Choosing moments to bound the energy of a C₁₂H₁₂ dication with one hexagon in the Hubbard model

The neutral parent is C₁₂H₁₂, with the SMILES [CH2]C=Cc1cccc(C=C[CH2])c1. Its 12 carbons, numbered in that order, have one π orbital each, and the 12 bonds are 1–2–…–11, 4–12 and 8–12. The Hamiltonian is H = −t Σ hᵢⱼ + U Σ nᵢ↑nᵢ↓, where hᵢⱼ = Σσ (c†ᵢσ cⱼσ + h.c.) hops along a bond. Here t = 1 and U = 1, so energies are in units of t.

E₀ is the lowest energy of this finite lattice model with 10 π electrons. Which of 10 families of constraints raise a lower bound on it most?

Bounds are rounded outwards (lower ones down, upper ones up), and in the table of candidates, shares between 1.5% and 2% are rounded down. Unless stated otherwise, gaps and percentages come from the printed numbers.

The Hückel levels are ±2.236, ±1.732, ±1.414, ±1 (twice) and 0 (twice), so 10 free electrons close a shell below a gap of 1.000, at a total of −14.76. With the interaction, the best determinant found gives E₀ ≤ −12.62285, and a Lanczos vector of spin 0 over 627,264 determinants gives E₀ ≤ −12.80981. Their difference, 0.18696, serves as the correlation energy.

A ground state makes the matrix ⟨A†B⟩ positive semidefinite for A, B in any list of operators, and has ⟨A†(Σnᵢ − 10)⟩ = 0, so the least ⟨H⟩ under these conditions is a lower bound. The first list has 1, cᵢσ, nᵢ, nᵢ↑nᵢ↓, cᵢ↑cᵢ↓, the spins Sᵢ and their adjoints. Averaging over spin rotations and the symmetry (1↔11, 2↔10, 3↔9, 4↔8, 5↔7) leaves 261 unknown moments, and the bound is −14.76467, which up to rounding is no better than dropping the interaction. No state has the optimal moments found. They make atom 2 empty, single and double with probabilities p₀ = 0.0002, p₁ = 0.9998 and p₂ = 0.0000, for which Cauchy–Schwarz limits √(⟨h₁₂⟩² + ⟨h₂₃⟩²) to √(8p₁)(√p₀ + √p₂) = 0.04, yet they have √(1.547² + 1.198²) = 1.96.

At atom 4 the equations of motion are
  [c₄↑, H] = −c₃↑ − c₅↑ − c₁₂↑ + n₄↓c₄↑,
  [n₄↓c₄↑, H] = n₄↓c₄↑ − (n₄↓c₃↑ − S⁻₄c₃↓ + c†₃↓c₄↑c₄↓) − (n₄↓c₅↑ − S⁻₄c₅↓ + c†₅↓c₄↑c₄↓) − (n₄↓c₁₂↑ − S⁻₄c₁₂↓ + c†₁₂↓c₄↑c₄↓).
They suggest some of these 10 candidates, each taken together with adjoints, spin-rotated images and i ↔ j:
- Hubbard operators: nᵢ↓cᵢ↑ on the 12 atoms
- hops: Σσ c†ᵢσ cⱼσ on the 12 bonds
- singlet pairs: cᵢ↑cⱼ↓ − cᵢ↓cⱼ↑ on the 12 bonds
- spin-dressed electrons: Sᶻᵢcⱼ↑ + S⁻ᵢcⱼ↓ on the 12 bonds
- pair-dressed holes: c†ⱼ↓cᵢ↑cᵢ↓ on the 12 bonds
- spin-3/2 operators: S⁺ᵢcⱼ↓ on the 12 bonds
- spin twists: Sᵢ×Sⱼ on the 12 bonds
- distant spin dressings: Sᶻᵢcₖ↑ + S⁻ᵢcₖ↓ on the 14 pairs i, k two bonds apart
- two-site density matrices: ρ ⪰ 0 on the 12 bonds
- three-site density matrices: ρ ⪰ 0 on the 14 connected triples

Each round tries every candidate left. The table gives the share of the remaining gap that it closes, and the best is kept. A row ends when its family is kept. We stop after six rounds. Figures for sets whose bounds aren't printed use unrounded values.

candidate | round 1 | round 2 | round 3 | round 4 | round 5 | round 6
Hubbard operators | 93%
hops | 23% | 0% | 1.9% | 1% | 7% | 4%
singlet pairs | 25% | 0% | 0% | 0% | 8% | 1%
spin-dressed electrons | 0% | 54%
pair-dressed holes | 53% | 13% | 8% | 10% | 31%
spin-3/2 operators | 0% | 0% | 1% | 1% | 0% | 0%
spin twists | 0% | 0% | 0% | 0.1% | <0.1% | 0%
distant spin dressings | 0% | 42% | 43%
two-site density matrices | 37% | 1.7% | 5% | 3% | 0% | 0%
three-site density matrices | 72% | 41% | 33% | 32%

round | added | moments | largest block | seconds for the kept set | E₀ ≥ | gap/correlation energy
1 | Hubbard operators | 364 | 14 | 0.08 | −12.94976 | 75%
2 | spin-dressed electrons | 736 | 26 | 0.3 | −12.87366 | 34%
3 | distant spin dressings | 1445 | 40 | 1.4 | −12.84613 | 19%
4 | three-site density matrices | 1829 | 40 | 2.8 | −12.83454 | 13%
5 | pair-dressed holes | 2554 | 52 | 6.1 | −12.82695 | 9.2%
6 | hops | 2702 | 52 | 10 | −12.82619 | 8.8%

The spin-dressed electrons work together with the Hubbard operators: they raise the bound by under 0.001 in round 1, but by 0.07610 in round 2. Once the Hubbard operators are in, the gain from three-site density matrices falls from 1.417 to 0.058. Leaving one family out of the final set multiplies its gap by 4.7 (Hubbard operators), 2.2 (spin-dressed electrons), 2.0 (distant spin dressings), 1.56 (three-site density matrices), 1.40 (pair-dressed holes) and 1.05 (hops).

Here are some uncertified moments of the optima found, beside the symmetry-averaged trial state's. Spin correlations are left out where the energy needn't fix them yet.

moment | round 1 | round 2 | round 6 | trial state
⟨n₁⟩ | 0.713 | 0.709 | 0.701 | 0.700
⟨n₂⟩ | 0.917 | 0.935 | 0.939 | 0.941
⟨n₃⟩ | 0.709 | 0.682 | 0.673 | 0.669
⟨n₄⟩ | 0.938 | 0.952 | 0.959 | 0.961
⟨n₅⟩ | 0.842 | 0.839 | 0.841 | 0.841
⟨n₁↑n₁↓⟩ | 0.065 | 0.077 | 0.082 | 0.083
⟨n₂↑n₂↓⟩ | 0.173 | 0.183 | 0.187 | 0.189
⟨n₃↑n₃↓⟩ | 0.073 | 0.083 | 0.087 | 0.088
⟨n₄↑n₄↓⟩ | 0.185 | 0.194 | 0.203 | 0.207
⟨n₅↑n₅↓⟩ | 0.113 | 0.130 | 0.141 | 0.145
⟨h₁₂⟩ | 1.517 | 1.527 | 1.532 | 1.537
⟨h₂₃⟩ | 1.166 | 1.170 | 1.164 | 1.162
⟨h₃₄⟩ | 1.052 | 1.054 | 1.054 | 1.053
⟨h₄₅⟩ | 1.052 | 1.058 | 1.063 | 1.063
⟨h₄,₁₂⟩ | 1.128 | 1.133 | 1.140 | 1.143
⟨S₁·S₂⟩ | – | −0.274 | −0.272 | −0.273
⟨S₂·S₃⟩ | – | −0.153 | −0.146 | −0.144
⟨S₃·S₄⟩ | – | −0.124 | −0.121 | −0.119
⟨S₄·S₅⟩ | – | −0.135 | −0.128 | −0.125

The mean occupations per one-electron orbital, each rounded on its own, are:

level | round 1 | round 2 | round 6 | trial state
−2.236 | 1.990 | 1.996 | 1.990 | 1.990
−1.732 | 1.984 | 1.987 | 1.986 | 1.986
−1.414 | 1.970 | 1.982 | 1.981 | 1.982
−1.000 | 1.901 | 1.940 | 1.968 | 1.976
0.000 | 0.112 | 0.049 | 0.026 | 0.017
1.000 | 0.010 | 0.015 | 0.013 | 0.014
1.414 | 0.005 | 0.011 | 0.012 | 0.012
1.732 | 0.004 | 0.008 | 0.009 | 0.009
2.236 | 0.001 | 0.007 | 0.008 | 0.007

With the multipliers checked in interval arithmetic, the families kept give −12.82619 ≤ E₀ ≤ −12.80981. For other values of U, here is the bracket with the first list and Hubbard operators, and the share of it that one more family closes.

U | 2 | 4 | 8 | 16
E₀ ≤ | −11.238 | −9.053 | −6.951 | −5.565
E₀ ≥ | −11.738 | −10.351 | −9.027 | −8.047
hops | 0% | 0% | 0% | 0%
singlet pairs | 0% | <0.1% | 0% | 0%
spin-dressed electrons | 57% | 59% | 59% | 60%
pair-dressed holes | 12% | 8% | 5% | 2%
spin-3/2 operators | 0% | 0% | 0% | 0%
spin twists | 0% | 0% | 0% | 0%
distant spin dressings | 42% | 35% | 28% | 25%
two-site density matrices | 8% | 22% | 39% | 58%
three-site density matrices | 50% | 57% | 66% | 75%